Classical Heisenberg spins on the simple cubic lattice, with J₁, J₂ and J₄

The infinite simple cubic lattice consists of the integer points (x, y, z), with metric R² = x² + y² + z². Each site has a classical unit vector S in three dimensions, and H = Σ J Sᵢ·Sⱼ, counting each pair once, with couplings labelled by symmetry class.

class | R² | example | pairs per site
1 | 1 | (0,0,0) to (1,0,0) | 3
2 | 2 | (0,0,0) to (1,1,0) | 6
4 | 4 | (0,0,0) to (2,0,0) | 3

Bound the ground-state energy per site, E₀, for (J₁, J₂, J₄) = (3, 3, 1), (4, 2, 1), (4, 1, 1) and (−10, 5, 1).

Decimal bounds are rounded outwards (lower ones down, upper ones up). The field that saturates the spins is rounded up, and gaps come from the printed bounds.

The Luttinger–Tisza method relaxes |S| = 1 on every site to ⟨|S|²⟩ = 1 on average. The energy is then a quadratic form in Fourier modes, so E₀ ≥ min λ(k), where λ is Λ = ½ Σ J e^(ik·r), summed over the separations r. Here k·r = ux + vy + wz.
Λ = J₁(cos u + cos v + cos w) + 2J₂(cos u cos v + cos u cos w + cos v cos w) + J₄(cos 2u + cos 2v + cos 2w)

Symmetric points of the zone give:
k₁ = (0°, 0°, 0°): 3J₁ + 6J₂ + 3J₄
k₂ = (180°, 0°, 0°): J₁ − 2J₂ + 3J₄
k₃ = (180°, 180°, 0°): 3J₄ − J₁ − 2J₂
k₄ = (180°, 180°, 180°): 6J₂ + 3J₄ − 3J₁

For (3, 3, 1), in terms of each class's mean C = ⟨Sᵢ·Sⱼ⟩, the energy per site is E = 9C₁ + 18C₂ + 3C₄ ≥ −30. A squared sum of the spins a, b, c, … of a cluster is never negative, and averaging it over the cluster's symmetry images constrains these means. Brackets give the classes of its pairs. Elaborate squares can do better than simple ones, but are listed only where they match the best bound from λ.
On the square a (0,0,0), b (1,0,0), c (0,1,0), d (1,1,0) [ab, ac, bd, cd in class 1; ad, bc in 2], ⟨|a + b + c + d|²⟩ = 4 + 8C₁ + 4C₂, so L₁ = 1 + 2C₁ + C₂ ≥ 0.
On the regular tetrahedron a (0,0,0), b (1,1,0), c (1,0,1), d (0,1,1) [all pairs in class 2], ⟨|a + b + c + d|²⟩ = 4 + 12C₂, so L₂ = 1 + 3C₂ ≥ 0.
On a (0,−1,0), b (−1,0,0), c (0,0,0), d (1,0,0), e (0,1,0), f (0,0,1) [ac, bc, cd, ce, cf in 1; ab, ad, af, be, bf, de, df, ef in 2; ae, bd in 4], ⟨|a + b + c + d + e + f|²⟩ = 6 + 10C₁ + 16C₂ + 4C₄, so L₃ = 3 + 5C₁ + 8C₂ + 2C₄ ≥ 0. So E + 7 = (3/4)L₁ + (7/4)L₂ + (3/2)L₃ ≥ 0.
In floating point, λ = 30, 0, −6, 12 at the symmetric points. A numerical search suggests the line k = (180°, q, 0). Along it, with t = cos q, λ = 2t² + 3t − 5, which is least at t = −3/4, where it is −49/8. The least found is −49/8, at k = (180°, 138.6°, 0°). A grid of N steps along each reciprocal period misses at most B(2π/N)²/8, where B sums bounds on Λ's second derivatives in those phases. With B = 57, the grids N = 8, 64, 8192 (refined only where needed, in interval arithmetic) have the least λ = −6.1213, −6.1239, −49/8, and so prove E₀ ≥ −10.6, −6.193, −6.1251, in 0.7 s.
Coplanar spins at azimuth k·r on the site at r, with k = (180°, 138.6°, 0°), all at polar angle 90° (as whenever none is given), have C = (−0.2500370, −1/3, 0.7084444) and E ≤ −6.1249. So −6.1251 ≤ E₀ ≤ −6.1249. Relative to the size of the upper bound, the gaps were 390% (bonds), 14% (squares) and 0.0033% (Luttinger–Tisza, all from the grid and rounding). The lower bound used only ⟨|S|²⟩ = 1, so it holds for every mode. The uniform mode has eigenvalue 30, so at magnetization M, E ≥ −6.1251 + 36.1251M², and a field h ≥ 72.26, which adds −hM, saturates the spins.

For (4, 2, 1), E = 12C₁ + 12C₂ + 3C₄ ≥ −27.
On the centred octahedron a (0,0,−1), b (0,−1,0), c (−1,0,0), d (0,0,0), e (1,0,0), f (0,1,0), g (0,0,1) [ad, bd, cd, de, df, dg in 1; ab, ac, ae, af, bc, be, bg, cf, cg, ef, eg, fg in 2; ag, bf, ce in 4], ⟨|a + b + c + 2d + e + f + g|²⟩ = 10 + 24C₁ + 24C₂ + 6C₄, so L₄ = 5 + 12C₁ + 12C₂ + 3C₄ ≥ 0. So E + 5 = L₄ ≥ 0.
Here λ = 27, 3, −5, 3 at the symmetric points. The least found is −5, at k₃.
Collinear spins with k = (180°, 180°, 0°) have C = (−1/3, −1/3, 1) and E = −5. So E₀ = −5. The gaps were 440% (bonds) and 0 (squares).

For (4, 1, 1), E = 12C₁ + 6C₂ + 3C₄ ≥ −21.
On the centred square a (0,−1,0), b (−1,0,0), c (0,0,0), d (1,0,0), e (0,1,0) [ac, bc, cd, ce in 1; ab, ad, be, de in 2; ae, bd in 4], ⟨|a + b + 2c + d + e|²⟩ = 8 + 16C₁ + 8C₂ + 4C₄, so L₅ = 2 + 4C₁ + 2C₂ + C₄ ≥ 0. So E + 6 = 3L₅ ≥ 0.
Here λ = 21, 5, −3, −3 at the symmetric points. A numerical search suggests the line k = (q, q, q). Along it, with t = cos q, λ = 12t² + 12t − 3, which is least at t = −1/2, where it is −6. The least found is −6, at k = (120°, 120°, 120°).
Coplanar spins with k = (120°, 120°, 120°) have C = (−1/2, 1/4, −1/2) and E = −6. So E₀ = −6. The gaps were 250% (bonds) and 0 (squares).

For (−10, 5, 1), E = −30C₁ + 30C₂ + 3C₄ ≥ −63.
On the sites of L₃, ⟨|a + b − 2c + d + e + 2f|²⟩ = 12 − 24C₁ + 24C₂ + 4C₄, so L₆ = 3 − 6C₁ + 6C₂ + C₄ ≥ 0. So E + 17 = 5L₆ + 2(1 − C₄) ≥ 0.
Here λ = 3, −17, 3, 63 at the symmetric points. The least found is −17, at k₂.
Collinear spins with k = (180°, 0°, 0°) have C = (1/3, −1/3, 1) and E = −17. So E₀ = −17. The gaps were 271% (bonds) and 0 (squares).